H in a slab of width 7 and in an electric field of 0.5: a lower bound from the local energy, built term by term

An electron moves at distance r from a nucleus of charge 1 fixed at the origin. An electric field of 0.5 is parallel to z. A hard wall confines it to −2 ≤ z ≤ 5. E is the ground-state energy. In atomic units
  H = −∇²/2 + V, with V = z/2 − 1/r.
A large variational calculation gives E ≈ −0.496500 (computed). The task is to prove a lower bound without a basis set.

The configurations are |z| ≤ r with −2 ≤ z ≤ 5. The lowest state is unique and has no nodes, so it is a function of r and z. With Δ = ∇²,
  |∇r|² = 1, |∇z|² = 1, ∇r·∇z = z/r, Δr = 2/r, Δz = 0.

The local energy of φ = exp(−S) is
  W = Hφ/φ = V + ΔS/2 − |∇S|²/2.
For any state ψ of this form, integration by parts gives ⟨ψ|H − W|ψ⟩ = ∫|∇ψ − ψ∇φ/φ|²/2 ≥ 0, so E ≥ inf W (Barta's inequality). Here S must be finite inside the region. It may have cusps, but no kink across a surface, which would add a delta function to W. W is concave in the coefficients of S, so optimizing them is a convex problem with one constraint for each configuration, and only a few constraints are active. Adding a multiple of f to S changes W at the rate Δf/2 − ∇S·∇f. It can raise the best bound by at most its coefficient times the sum of these rates, weighted by the active constraints' Lagrange multipliers. Limits are for ε → 0⁺. Where W diverges, the constraint is that its leading coefficient is not negative, and the rates are those of that coefficient. The rates use the printed coefficients. Multipliers and optimized values are only computed. The multipliers add up to 1, apart from those where W diverges, and negligible ones are left out. “Proved” means that W ≥ the bound, with its denominators cleared, was verified rigorously for all configurations by Bernstein subdivision. Proved bounds are rounded down, and the gaps and their percentages come from the bounds and E as printed.

Start with S = αr + βz + γ ln(2 + z) + δ ln(5 − z), for which
  W = (α − 1)/r − α²/2 + z/2 − γ/(2(2 + z)²) − δ/(2(5 − z)²) − (β + γ/(2 + z) − δ/(5 − z))²/2 − αz(β + γ/(2 + z) − δ/(5 − z))/r.
With δ = 0, γ = −0.6, β = 0.69 and α = 1.04, E ≥ −0.76 is proved, which leaves a gap of 0.26 to the computed E.
At the optimum, the active constraints are:
  (1) r = 1.4, z = −1.4 (along −z): multiplier 0.43
  (2) r = 0.36, z = 0.36 (along +z): multiplier 0.37
  (3) r = 1/ε + 0.9, z = −0.9 (far away, at 90° to +z): multiplier 0.2
  (4) r = 5, z = 5 − ε (at the wall, along +z): ε²W → −δ²/2 − δ/2, multiplier 0.032
Constraint (1) lies on r = −z, where
  W = (1 − α)/z + z/2 − γ/(2(2 + z)²) − δ/(2(5 − z)²) − (α − β − γ/(2 + z) + δ/(5 − z))²/2.

Each new term comes from a scan of simple ones, with constants sized from the variational wave function. Every candidate in turn is added, with all the coefficients roughly optimized, and one is picked by how much of the gap it closes, with a penalty for a long Δf. The other candidates shown are sampled afterwards, favouring those that gain, but leaving out any that beat it or nearly tie. Pairs of the candidates shown are tried too, though some may be skipped. A pair is kept only if it looks clearly better than those tried that include the term picked and have no tiny coefficient. The search also tries dropping a term that it added earlier, or changing any constant in it. These tries are reported only when they are adopted.

Round 1. About 50 candidates are tried for a term ηf, including these:
  f = z²/(5 + r)², Δf = 2/(5 + r)² − 12z²/(r(5 + r)³) + 6z²/(5 + r)⁴.
  f = ln(2 + r − z), Δf = 4/(r(2 + r − z)²).
  f = z²/(1 + r)², Δf = 2/(1 + r)² − 12z²/(r(1 + r)³) + 6z²/(1 + r)⁴.
  f = z⁴/(0.5 + r), Δf = 12z²/(0.5 + r) − 10z⁴/(r(0.5 + r)²) + 2z⁴/(0.5 + r)³.
  f = ln(0.5 + r² − z²), Δf = 8/(1 + 2r² − 2z²)².
With all the coefficients optimized again:
  f | rates at (1), (2), (3), (4) | weighted sum | best η | bound
  z²/(5 + r)² | −0.076, −0.013, 0, 0 | −0.037 | −5.2 | −0.632
  ln(2 + r − z) | −0.50, 1.4, 0, 0 | 0.30 | 0.94 | −0.614
  z²/(1 + r)² | −0.53, −0.63, 0, 0 | −0.46 | −0.38 | −0.652
  z⁴/(0.5 + r) | −3.4, 0.33, 0, 0 | −1.3 | −0.039 | −0.717
  ln(0.5 + r² − z²) | 4, 4, 0, 0 | 3.2 | 0.068 | −0.645
Keep ln(2 + r − z), so that S = αr + βz + γ ln(2 + z) + δ ln(5 − z) + η ln(2 + r − z).
With η = 0.9, δ = 0, γ = −1, β = 1.235 and α = 0.65, E ≥ −0.615 is proved, which leaves a gap of 0.12.
At the optimum, the active constraints are:
  (1) r = 1.1, z = −1.1 (along −z): multiplier 0.52
  (2) r = 0.75, z = 0.43 (at 55° to +z): multiplier 0.48
  (3) r = 2, z = ε − 2 (at the wall, along −z): ε²W → −γ²/2 − γ/2, multiplier 0.032
  (4) r = 5, z = 5 − ε (at the wall, along +z): ε²W → −δ²/2 − δ/2, multiplier 0.017

Round 2. About 50 candidates are tried for a term ζf, including these:
  f = ln(0.5 + r − z), Δf = 4/(r(1 + 2r − 2z)²).
  f = z/(1 + r)², Δf = 6z/(1 + r)⁴ − 8z/(r(1 + r)³).
  f = ln(5 + r² − z²), Δf = 20/(5 + r² − z²)².
  f = z⁴/(0.5 + r)², Δf = 12z²/(0.5 + r)² − 20z⁴/(r(0.5 + r)³) + 6z⁴/(0.5 + r)⁴.
  f = ln(5 + r²), Δf = 6/(5 + r²) − 4r²/(5 + r²)².
  f = z³/(0.5 + r)², Δf = 6z/(0.5 + r)² − 16z³/(r(0.5 + r)³) + 6z³/(0.5 + r)⁴.
With all the coefficients optimized again:
  f | rates at (1), (2), (3), (4) | weighted sum | best ζ | bound
  ln(0.5 + r − z) | −0.645, 0.678, 0, 0 | −0.010 | no gain (meaning under about 1% of what is left to gain)
  z/(1 + r)² | 0.25, −0.42, 0, 0 | −0.072 | −0.086 | −0.610
  ln(5 + r² − z²) | 0.4, 0.15, 0, 0 | 0.28 | 0.30 | −0.546
  z⁴/(0.5 + r)² | −1.0, 0.35, 0, 0 | −0.35 | −0.054 | −0.597
  ln(5 + r²) | 0.082, 0.16, 0, 0 | 0.12 | 0.42 | −0.573
  z³/(0.5 + r)² | 1.2, 0.23, 0, 0 | 0.73 | 0.045 | −0.588
Keep ln(5 + r² − z²), so that S = αr + βz + γ ln(2 + z) + δ ln(5 − z) + η ln(2 + r − z) + ζ ln(5 + r² − z²).
With ζ = 0.3, η = 0.7, δ = −0.6, γ = −1, β = 1.01 and α = 0.67, E ≥ −0.548 is proved, which leaves a gap of 0.052.

So far, S = 0.67r + 1.01z − ln(2 + z) − 0.6 ln(5 − z) + 0.7 ln(2 + r − z) + 0.3 ln(5 + r² − z²)
gives E ≥ −0.548. The gap is 20% of the first one.

The search went further. Those steps are left out, as each gained little or was not proved, but they did lead to a better bound. The best one proved is E ≥ −0.532, which leaves a gap of 0.036, and comes from
  S = 0.712r + 0.962z − ln(2 + z) − 0.83 ln(5 − z) + 0.6 ln(2 + r − z) + 0.27 ln(5 + r² − z²) − 0.05z/(1 + r²) + 0.13z³/(1 + r)³ − 0.008z³.